The saturation field of a Heisenberg magnet on an infinite decorated chain of three sites per cell

Site i has spin sᵢ and spin vector Sᵢ (ħ = 1). H is the sum of h over all shifts of the site numbers by multiples of 3. When −BΣᵢ Sᵢᶻ is added, the fully polarized state is a ground state exactly when B ≥ B*. Enclose B* for
  (a) h = S₁·S₂ + S₁·S₃ + S₁·S₄ + S₁·S₅ + S₂·S₃ + S₃·S₄, with all spins 1/2
  (b) h = S₁·S₂ + S₁·S₃ + S₁·S₄ + S₁·S₅ + S₂·S₃ + S₃·S₄, with spin 1/2 on site 1; 1 on sites 2 and 3
  (c) h = 4S₁·S₂ + 4S₁·S₃ + 3S₁·S₄ + S₁·S₅ + S₂·S₃ + 3S₃·S₄, with spin 1/2 on site 1; 1 on sites 2 and 3
  (d) h = S₁·S₂ + S₁·S₃ + S₁·S₄ + S₁·S₅ + S₂·S₃ + S₃·S₄, with spin 1/2 on sites 1 and 3; 1 on site 2

Bounds are rounded outwards (lower ones down, upper ones up). Percentages come from the rounded numbers as printed.

(a) Put nᵢ = sᵢ − Sᵢᶻ ≥ 0 and let J be the couplings. Counted from the polarized state, the energy is Σ Jnᵢnⱼ + Σ (B − Σⱼ Jsⱼ)nᵢ plus the transverse exchange. With |A|² = A†A, that exchange is the cross part of W/2, where
  W = |S₂⁺ + S₃⁺|² + (1/2)|S₁⁺ + 2S₃⁺ + S₄⁺|² + (1/2)|S₁⁺ + S₄⁺ + 2S₅⁺|² + translates.
The rest of W is Σ κᵢSᵢ⁻Sᵢ⁺, and Sᵢ⁻Sᵢ⁺ = nᵢ(2sᵢ + 1 − nᵢ) ≤ 2sᵢnᵢ. Both W and Σ Jnᵢnⱼ are nonnegative and can be dropped. So no number of flips lowers the energy once B ≥ Σⱼ Jsⱼ + κᵢsᵢ at every site:
site | Σⱼ Jsⱼ | κᵢ | field
1 | 3 | 1/2 + 1/2 + 1/2 + 1/2 = 2 | 4
2 | 3/2 | 1 + 2 = 3 | 3
3 | 3/2 | 1 + 2 = 3 | 3
So B* ≤ 4.

One magnon, made by Σ uᵢSᵢ⁻, lowers the energy if B < Σ Jsᵢsⱼ(uᵢ − uⱼ)²/Σ sᵢuᵢ². With u = (1, 0, 0), changing sign from cell to cell,
  B* ≥ [1² + (1/4)·2²]/[(1/2)·1²] = 4. The bounds meet, so B* = 4.

(b) Now
  W = |S₂⁺ + S₃⁺|² + (1/2)|S₁⁺ + 2S₃⁺ + S₄⁺|² + (1/2)|S₁⁺ + S₄⁺ + 2S₅⁺|² + translates.
It is enough that B reach these fields:
site | Σⱼ Jsⱼ | κᵢ | field
1 | 5 | 1/2 + 1/2 + 1/2 + 1/2 = 2 | 6
2 | 2 | 1 + 2 = 3 | 5
3 | 2 | 1 + 2 = 3 | 5
So B* ≤ 6.

With u = (1, 0, 0), changing sign from cell to cell,
  B* ≥ [2·1² + (1/4)·2²]/[(1/2)·1²] = 6. The bounds meet, so B* = 6.

(c) Now
  W = (2/3)|S₁⁺ + 4S₂⁺|² + (1/6)|S₁⁺ + 4S₃⁺|² + (1/9)|S₁⁺ + 3S₂⁺ + 3S₃⁺|² + 2|S₁⁺ + S₃⁺ + S₄⁺|² + (1/2)|S₁⁺ + 2S₃⁺ + S₄⁺|² + (1/2)|S₁⁺ + S₄⁺ + 2S₅⁺|² + translates.
It is enough that B reach these fields:
site | Σⱼ Jsⱼ | κᵢ | field
1 | 15 | 2/3 + 1/6 + 1/9 + 2 + 2 + 1/2 + 1/2 + 1/2 + 1/2 = 125/18 | 665/36
2 | 7/2 | 32/3 + 1 + 2 = 41/3 | 103/6
3 | 9/2 | 8/3 + 1 + 2 + 2 = 23/3 | 73/6
So B* ≤ 665/36.

With u = (8, −1, 0), changing sign from cell to cell,
  B* ≥ [2·9² + (7/2)·8² + (3/4)·16² + (1/2)·7² + 1²]/[(1/2)·8² + 1²] = 1207/66 ≥ 18.2878.

Hence 18.2878 ≤ B* ≤ 18.4723, a gap of 1.0% of the lower bound.

(d) Now
  W = |S₂⁺ + S₃⁺|² + (1/2)|S₁⁺ + 2S₃⁺ + S₄⁺|² + (1/2)|S₁⁺ + S₄⁺ + 2S₅⁺|² + translates.
It is enough that B reach these fields:
site | Σⱼ Jsⱼ | κᵢ | field
1 | 4 | 1/2 + 1/2 + 1/2 + 1/2 = 2 | 5
2 | 3/2 | 1 + 2 = 3 | 9/2
3 | 2 | 1 + 2 = 3 | 7/2
So B* ≤ 5.

With u = (1, 0, 0), changing sign from cell to cell,
  B* ≥ [(3/2)·1² + (1/4)·2²]/[(1/2)·1²] = 5. The bounds meet, so B* = 5.